²⁰Ne in the p1/2–s1/2–d5/2 shell model with a surface delta force, spin 2

²⁰Ne is modelled as four protons and four neutrons outside an inert ¹²C core, in the finite basis of the orbits 0p1/2, 1s1/2 and 0d5/2 at ε = 0, 3.1 and 3.9 MeV. They interact only through the surface delta force −4πA δ(Ω₁₂), with all radial integrals set to 1 and A = 1.5 MeV for pairs of isospin 0 and 1.2 MeV for isospin 1. Bound E, the lowest of the 925 levels with spin I = 2 and either parity.

Bounds are rounded outwards (lower ones down, upper ones up). Gaps come from the printed numbers, and each set of other percentages is rounded to sum to 100%.

Diagonal elements of the interaction V, in MeV:
p1/2–p1/2, J = 0, 1: −1.20, −1.50
p1/2–s1/2, J = 0, 1: −3.00, −2.00 (T = 0) and 0, −0.80 (T = 1)
p1/2–d5/2, J = 2, 3: −3.00, −1.71 (T = 0) and 0, −1.03 (T = 1)
s1/2–s1/2, J = 0, 1: −1.20, −1.50
s1/2–d5/2, J = 2, 3: −1.20, −3.00 (T = 0) and −1.44, 0 (T = 1)
d5/2–d5/2, J = 0…5: −3.60, −2.44, −0.82, −1.37, −0.34, −2.14
Between J = 0 pairs in p1/2, s1/2, d5/2, V ≈ [−1.20, −1.20, −2.08; −1.20, −1.20, −2.08; −2.08, −2.08, −3.60].

Average over all determinants of protons (p1/2)² (s1/2)², neutrons (p1/2)² (s1/2)². Pair counts times means of the unrounded V, isospin 0 then 1, are 3·(−1.500) + 3·(−1.200) for p1/2–p1/2, 4·(−2.250) + 12·(−0.600) for p1/2–s1/2 and 3·(−1.500) + 3·(−1.200) for s1/2–s1/2. With Σε = 12.4, this centroid, taken without regard to spin, is −20.00.

H is the sum over 28 pairs of V + (ε₁ + ε₂)/7, whose lowest eigenvalues, with their (J, T), are at least −5.189 (0⁺, 1), −3.600 (1⁺, 0), −3.303 (3⁺, 0) and −2.558 (0⁻, 0). So E ≥ 28·(−5.189) ≥ −145.30. By Yang's bound one pair state holds at most 8·14/(2·20) = 14/5 pairs, so filling the multiplets gives E ≥ (42/5)·(−5.189) + (42/5)·(−3.600) + (56/5)·(−3.303) ≥ −110.83.

Minimizing ⟨H⟩ over two-body density matrices that obey necessary conditions gives a lower bound. Coupled to good angular momentum, the matrix has 30 entries, with ⟨I²⟩ = 6 (which fixes the spin only on average). D, Q and G require ⟨O†O⟩ ≥ 0 for O = aa, a†a† and a†a, and T1 and T2 require ⟨O†O + OO†⟩ ≥ 0 for a†a†a† and a†a†a, in blocks labelled by the rank, parity and isospin of O. Where a row's optimum clearly violates a block not yet imposed, one is named.
conditions | blocks, largest size | E ≥ | gap | violated eigenvalue | time
D | 16, 3 | −106.32 | 640% | G(1⁺, 0): −3.4 | 10 ms
DQ | 32, 3 | −106.14 | 638% | G(1⁺, 0): −3.0 | 20 ms
DG | 36, 3 | −41.93 | 88% | Q(1⁺, 0): −0.11 | 30 ms
DQG | 52, 3 | −41.70 | 86% | T2(3/2⁺, 1/2): −0.22 | 40 ms
+T1 | 75, 8 | −41.11 | 81% | T2(3/2⁺, 1/2): −0.20 | 60 ms
+T2 | 102, 24 | −34.51 | 24% | – | 0.2 s
From above, diagonalization in the better parity sector (2,279 states, 60 ms) gives −31.67. So −34.51 ≤ E ≤ −31.67 MeV, with the lower bound from the +T2 row, whose own certificate isn't printed. Gaps to that upper bound are shares of 11.67 MeV, the trial state's gain below the centroid.

In the trial state, the DQG certificate's squares make up its gap of 10.03 MeV (G 84%, D 13%, Q 3%). Of its 20 G blocks, these matter most. Listed, from unrounded values, are the lowest eigenvalue at the DQ optimum, the MeV lost if the block is dropped, its squares' value in the trial state, and the main transitions in its leading square.
block | eigenvalue | loss | value | transitions
(0⁺, 1) | −0.65 | 19 | 0.02 | 64% d5/2→d5/2, 19% p1/2→p1/2, 17% s1/2→s1/2
(1⁺, 0) | −3.00 | 2.5 | 0.80 | 83% d5/2→d5/2, 10% p1/2→p1/2, 7% s1/2→s1/2
(1⁺, 1) | −1.02 | 2.0 | 1.08 | 39% s1/2→s1/2, 36% d5/2→d5/2, 25% p1/2→p1/2
(3⁺, 0) | −1.42 | 1.9 | 1.49 | 42% d5/2→s1/2, 31% s1/2→d5/2, 27% d5/2→d5/2
(2⁻, 0) | −1.58 | 1.3 | 0.65 | 76% d5/2→p1/2, 24% p1/2→d5/2
(1⁻, 0) | −2.68 | 1.2 | 0.46 | 64% s1/2→p1/2, 36% p1/2→s1/2
(3⁻, 0) | −1.58 | 1.1 | 0.73 | 64% d5/2→p1/2, 36% p1/2→d5/2
(3⁺, 1) | −0.22 | 0.77 | 1.32 | 44% d5/2→d5/2, 32% d5/2→s1/2, 24% s1/2→d5/2

The orbits' occupations (uncertified), and the number of pairs in the fullest J = 0 isotriplet:
optimum | p1/2 | s1/2 | d5/2 | pairs
DQ | 2.00 | 1.60 | 4.40 | 19.57
DQG | 2.35 | 1.61 | 4.04 | 2.98
+T1 | 2.58 | 1.64 | 3.78 | 3.02
+T2 | 3.23 | 1.74 | 3.03 | 2.85
diagonalization | 3.43 | 1.54 | 3.03 | 2.71

With ⟨H⟩ ≤ −31.67 added, the last rung proves that the lowest state has, on average, 1.71 to 3.98 nucleons in p1/2, 0.38 to 3.13 in s1/2 and 1.53 to 5.02 in d5/2. So s1/2 holds at least 0.87 fewer than the 4 of simple filling.